Low levels of a Green–Sellin–Zachor potential, bounded by tangent power laws

In the continuum in three dimensions, H = −½∇² + V(r) in atomic units, with V(r) = −(1 + 30/(1 + 0.5(e^(2r) − 1)))/r. A level (n,ℓ) has n radial nodes and angular momentum ℓ. Bound (0,0), (0,1), (1,0), (0,2), (1,1), (0,4), (2,1), (1,3) and (3,0), with errors relative to each level's binding energy.

Bounds are rounded outwards (lower ones down, upper ones up). Errors and gaps come from the printed numbers.

Here V′ = (1/r + 60/(r(1 + e^(2r))) + 120e^(2r)/(1 + e^(2r))²)/r is positive, and V″ = −2/r³ + 240(r − 1)e^(2r)/(r²(1 + e^(2r))²) − 120/(r³(1 + e^(2r))) − 480e^(4r)/(r(1 + e^(2r))³). If V is a convex function of h(r), each tangent c + a h lies below V and bounds every level from below, by min–max. Concavity gives upper bounds. Any contact radius t is valid. The tables round the best t, and give the tangent's a and c, the level in the potential a h, and the bound that results. Errors are measured from the middle of the node count's intervals, in the last table.

For h = −1/r, rV″ + 2V′ = 240(1 − 2e^(2r)/(1 + e^(2r)))e^(2r)/(1 + e^(2r))² is negative, so V is concave in h. Then a = 1 + 60/(1 + e^(2t)) + 120t e^(2t)/(1 + e^(2t))² and c = 120e^(2t)/(1 + e^(2t))². The Coulomb levels give E ≤ c − 0.5a²/N², with N = n + ℓ + 1. This is best where t³V′ = t(1 + 60/(1 + e^(2t)) + 120t e^(2t)/(1 + e^(2t))²) equals N².
level | N | t | a | c | level of a h | upper | error
(0,0) | 1 | 0.032 | 30.999345 | 29.9693 | −480.4797 | −450.510 | 0.0047%
(0,1) | 2 | 0.129 | 30.9576 | 29.506 | −119.797 | −90.29 | 0.16%
(1,0) | 2 | 0.129 | 30.9576 | 29.506 | −119.797 | −90.29 | 0.29%
(0,2) | 3 | 0.29 | 30.5434 | 27.612 | −51.828 | −24.21 | 1.7%
(1,1) | 3 | 0.29 | 30.5434 | 27.612 | −51.828 | −24.21 | 3.6%
(0,4) | 5 | 25 | 1.00000000 | 2×10⁻²⁰ | −0.0200000000 | −0.019999999 | 0.00023%
(2,1) | 4 | 0.57 | 28.0975 | 22.032 | −24.671 | −2.63 | 50%
(1,3) | 5 | 25 | 1.000 | 2×10⁻²⁰ | −0.02000 | −0.0199 | 36%
(3,0) | 4 | 0.57 | 28.0975 | 22.032 | −24.671 | −2.63 | 53%

From below, V ≥ −31/r gives E ≥ −480.5/N²: −481 for (0,0), −120.2 for (0,1), −120.2 for (1,0), −53.4 for (0,2), −53.4 for (1,1), −19.3 for (0,4), −30.1 for (2,1), −19.3 for (1,3) and −30.1 for (3,0).

A validated node count gives the true levels. They are shown with the gap between the best bounds above, the uncertified mean radius, and the local power 1 + rV″/V′ there:
level | E between | envelope gap | ⟨r⟩ | power
(0,0) | −450.5312 and −450.5311 | 6.8% | 0.0484 | −1.00
(0,1) | −90.432 and −90.431 | 33% | 0.162 | −1.01
(1,0) | −90.552 and −90.551 | 33% | 0.194 | −1.01
(0,2) | −24.634 and −24.633 | 118% | 0.348 | −1.07
(1,1) | −25.126 and −25.125 | 116% | 0.416 | −1.12
(0,4) | −0.02000005 and −0.02000004 | 96400% | 27.5 | −1.00
(2,1) | −5.231 and −5.230 | 525% | 0.866 | −1.69
(1,3) | −0.03127 and −0.03126 | 61700% | 18.0 | −1.00
(3,0) | −5.538 and −5.537 | 496% | 0.899 | −1.75

Of the eight steps between these levels in order of energy, the envelopes prove (0,0) < (1,0) and (0,1) < (1,1). Concavity in −1/r itself (Baumgartner–Grosse–Martin) puts (1,0) below (0,1), (1,1) below (0,2), (1,3) below (0,4) and (3,0) below (2,1), in fact by 0.12, 0.49, 0.011 and 0.31.